Lowest level of a nonomino with hard, attractive and free walls

A · · ·
B C D E
F G H I

In the union of these 9 unit squares, a particle has the energy ∫|∇ψ|² + ∮αψ², so that ∂ψ/∂n + αψ = 0 on the boundary. Here α = 0 (free, or Neumann) along the right of A; α = −0.5 along the top of A; and α = ∞ (hard, ψ = 0) on every other wall. Bound the lowest eigenvalue λ, in the continuum, and decide its sign. Then bound the probabilities of some well-occupied squares.

Bounds, including those on probabilities, are rounded outwards (lower ones down, upper ones up). Gaps and the probabilities' ranges come from the printed numbers.

Along a straight run of squares, the energy per unit probability is at least the lowest level of an interval with the same length and end coefficients.

direction | runs | length | α at the ends | level ≥
along x | A | 1 | 0, ∞ | 2.467
along x | BCDE, FGHI | 4 | ∞, ∞ | 0.616
along y | ABF | 3 | −0.5, ∞ | −0.185
along y | CG, DH, EI | 2 | ∞, ∞ | 2.467

No square's two runs are cheaper than B's, so slicing gives λ ≥ 0.431.

From above, try a piecewise bilinear ψ with these corner values:

 0  0  ·  ·  ·
 0  0  0  0  0
 0 12 17 12  0
 0  0  0  0  0

Summed over A to I, ∫|∇ψ|² = (0 + 576 + 1324 + 1324 + 576 + 576 + 1324 + 1324 + 576)/6 = 3800/3 and ∫ψ² = (0 + 576 + 2548 + 2548 + 576 + 576 + 2548 + 2548 + 576)/36 = 3124/9. The integral of ψ² is 0 where α = −0.5. So λ ≤ 2850/781 ≤ 3.650.

Hersch's method gives each shared edge its own number p, and adds p∫ψ² over that edge to the energy on one side and −p∫ψ² on the other, which changes nothing in total. Each square then separates into intervals with these Robin coefficients at their ends (α at walls), and λ is at least the lowest square's level. The table gives each interval's two coefficients and its ground state, with rounded constants and coordinates measured within the square, and adds up the exact levels, each rounded down.

square | x ends: ground state | y ends: ground state | level ≥
A | (∞, 0): sin(πx/2) | (1, −0.5): 1 + 1.00y | 2.467
B | (∞, 0.7): sin(1.92x) | (0.4, −1): cosh(1.11y + 0.38) | 3.687 − 1.228 = 2.459
C | (−0.7, 0.4): cosh(0.801(1−x) + 0.55) | (0.4, ∞): sin(1.79(1−y)) | −0.642 + 3.206 = 2.564
D | (−0.4, 0.9): sin(0.346(1−x) + 0.37) | (0, ∞): cos(πy/2) | 0.119 + 2.467 = 2.586
E | (−0.9, ∞): sin(0.542(1−x)) | (0, ∞): cos(πy/2) | 0.294 + 2.467 = 2.761
F | (∞, −0.6): sin(1.05x) | (∞, −0.4): sin(1.26y) | 1.108 + 1.598 = 2.706
G | (0.6, 0.5): cos(1.00x − 0.54) | (∞, −0.4): sin(1.26y) | 1.004 + 1.598 = 2.602
H | (−0.5, 1): 1 + 1.00(1−x) | (∞, 0): sin(πy/2) | 2.467
I | (−1, ∞): (1−x) | (∞, 0): sin(πy/2) | 2.467

Hence λ ≥ 2.459, set by B. Subdividing tightens this. Each row below uses the optimal p on its grid for the lower bound, and Rayleigh–Ritz with piecewise biquadratic functions for the upper one. The best trial state's kinetic energy is 3.34. Graded parts grow as 1:3:5:… from both ends.

parts per side | numbers p | functions | lower | upper | gap/kinetic energy | time
1 | 11 | 26 | 2.495 | 3.013 | 16% | 5 ms
2 equal | 58 | 124 | 2.594 | 2.943 | 10% | 10 ms
4 graded | 260 | 536 | 2.716 | 2.880 | 4.9% | 30 ms
8 graded | 1096 | 2224 | 2.781 | 2.852 | 2.1% | 0.1 s
16 graded | 4496 | 9056 | 2.811 | 2.841 | 0.90% | 0.6 s

The attraction is too weak to pull λ below zero, which slicing is the first to prove.

Add a potential ±v where the ground state has probability P. As a trial state it gives λ(±v) ≤ λ ± vP, so with λ ≤ 2.841, Hersch's lower bounds on λ(+v) and λ(−v) confine P.

place | v | λ(+v) ≥ | λ(−v) ≥ | proved range of P | best trial state
A | 0.5 | 2.959 | 2.428 | 23.6% to 82.6% | 51.8%
C | 2 | 2.911 | 2.426 | 3.5% to 20.8% | 11.2%
G | 2 | 2.886 | 2.467 | 2.2% to 18.7% | 9.3%
B | 2 | 2.946 | 2.549 | 5.2% to 14.6% | 9.0%